Three bosons in a row of four wells, in one dimension

Three bosons (ħ = m = 1) move in the continuum on the whole line, in the potential v(x) = −6/cosh²(x + 4.5) − 6/cosh²(x + 1.5) − 6/cosh²(x − 1.5) − 6/cosh²(x − 4.5). They have the Gaussian repulsion w(r) = 4 exp(−4r²). E is the lowest level, and E′ the second level.

Bounds, including those on v, orbital energies and Onsager's cost, are rounded outwards (lower ones down, upper ones up). Gaps come from the printed numbers.

Cutting the line at ±8 with Neumann conditions can only lower E, and v ≥ −0.022 outside. With one, two or three particles out there, their repulsion dropped and the rest bounded as below, the energy is at least −9.368 − 0.022 = −9.390, −4.703 − 2 × 0.022 = −4.747 or −3 × 0.022 = −0.066. So a lower bound for |x| < 8 holds on the whole line, up to −9.390.

Inside the cuts, orbitals 1 to 4 have energies of at least −4.7024, −4.6654, −4.5882, −4.5856. Dropping w gives E ≥ −3 × 4.7024 = −14.1072.

Onsager: w is positive definite, so the three particles with countercharges 0.4, 0.4, 0.4 and 0.4 at −4.5, −1.5, 1.5 and 4.5 have energy ≥ 0, self-terms included. In place of their repulsion, v gains 0.4w(|x + 4.5|) + 0.4w(|x + 1.5|) + 0.4w(|x − 1.5|) + 0.4w(|x − 4.5|), at a cost of ½(3 + 0.4² + 0.4² + 0.4² + 0.4²)w(0) + 0.48w(3) + 0.32w(6) + 0.16w(9) ≤ 7.281. The new levels inside the cuts give E ≥ −3 × 3.804 − 7.281 = −18.693, worse than dropping w.

A preliminary trial state gives E ≤ −13.95. Bazley's inequality w ≥ P[P(w + c)⁻¹P]⁻¹P − c holds for any projection P and shift c > 0. If P keeps the orbital products with energy under the cutoff −13.95 + 3c, all others stay at or above −13.95, and a finite matrix gives the bound. Projected singly, the pairs in the orbitals (1,1,1), even or odd under exchange, would trade means for harmonic means:
pair | number | ⟨w⟩ | 1/⟨1/(w + 0.5)⟩ − 0.5
(1,1) even | 3 | 0.879 | 0.207
First order is about −14.1072 + 3 × 0.879 ≈ −11.470. The cutoff −12.45 keeps 20 states and gives −13.960. The best trial state's main configurations in the first eight orbitals have these uncertified weights.
orbitals | energy | in that matrix's lowest state | in the best trial state
(1,1,3) | −2 × 4.7024 − 4.5882 = −13.9930 | 0.4878 | 0.4753
(2,2,3) | −2 × 4.6654 − 4.5882 = −13.9190 | 0.3326 | 0.3472
(1,1,1) | −3 × 4.7024 = −14.1072 | 0.0729 | 0.0626
(2,3,4) | −4.6654 − 4.5882 − 4.5856 = −13.8392 | 0.0531 | 0.0593
(1,4,4) | −4.7024 − 2 × 4.5856 = −13.8736 | 0.0284 | 0.0316
(1,2,2) | −4.7024 − 2 × 4.6654 = −14.0332 | 0.0210 | 0.0194
(1,3,3) | −4.7024 − 2 × 4.5882 = −13.8788 | 0.0030 | 0.0029
all others | – | 0.0012 | 0.0017

Rayleigh–Ritz with walls at ±8 gives upper bounds, and gaps are relative to w's effect, 0.151.
c | cutoff | Neumann states | lower | upper | gap | time
0.5 | −12.45 | 20 | −13.9596 | −13.9541 | 3.6% | 20 ms
1 | −10.95 | 60 | −13.9580 | −13.9550 | 2.0% | 30 ms
2 | −7.95 | 180 | −13.95658 | −13.95573 | 0.56% | 40 ms
3 | −4.95 | 440 | −13.95618 | −13.95592 | 0.17% | 90 ms
5 | 1.05 | 1318 | −13.956022 | −13.955987 | 0.023% | 0.76 s
So −13.956022 ≤ E ≤ −13.955987. Removing particles in turn leaves two particles in [−9.36774, −9.36773], costing 4.588247 to 4.588292, then one particle in [−4.70236, −4.70235], costing 4.66537 to 4.66539.

The same method encloses the other states.
state | bound without w (inside the cuts) | main orbitals and weight | lower | upper | minus E
second level | −14.0702 | (1,1,4), 44% | −13.953300 | −13.953269 | [0.002687, 0.002753]
third level | −14.0332 | (1,3,3), 45% | −13.876061 | −13.876043 | [0.079926, 0.079979]

Other repulsions give:
w | E | E′ − E
0.4 exp(−4r²) | [−13.98107, −13.98066] | [0.01172, 0.01230]
exp(−4r²) | [−13.96466, −13.96440] | [0.00410, 0.00455]
2 exp(−4r²) | [−13.95959, −13.95935] | [0.00290, 0.00334]
6 exp(−4r²) | [−13.95442, −13.95414] | [0.00236, 0.00292]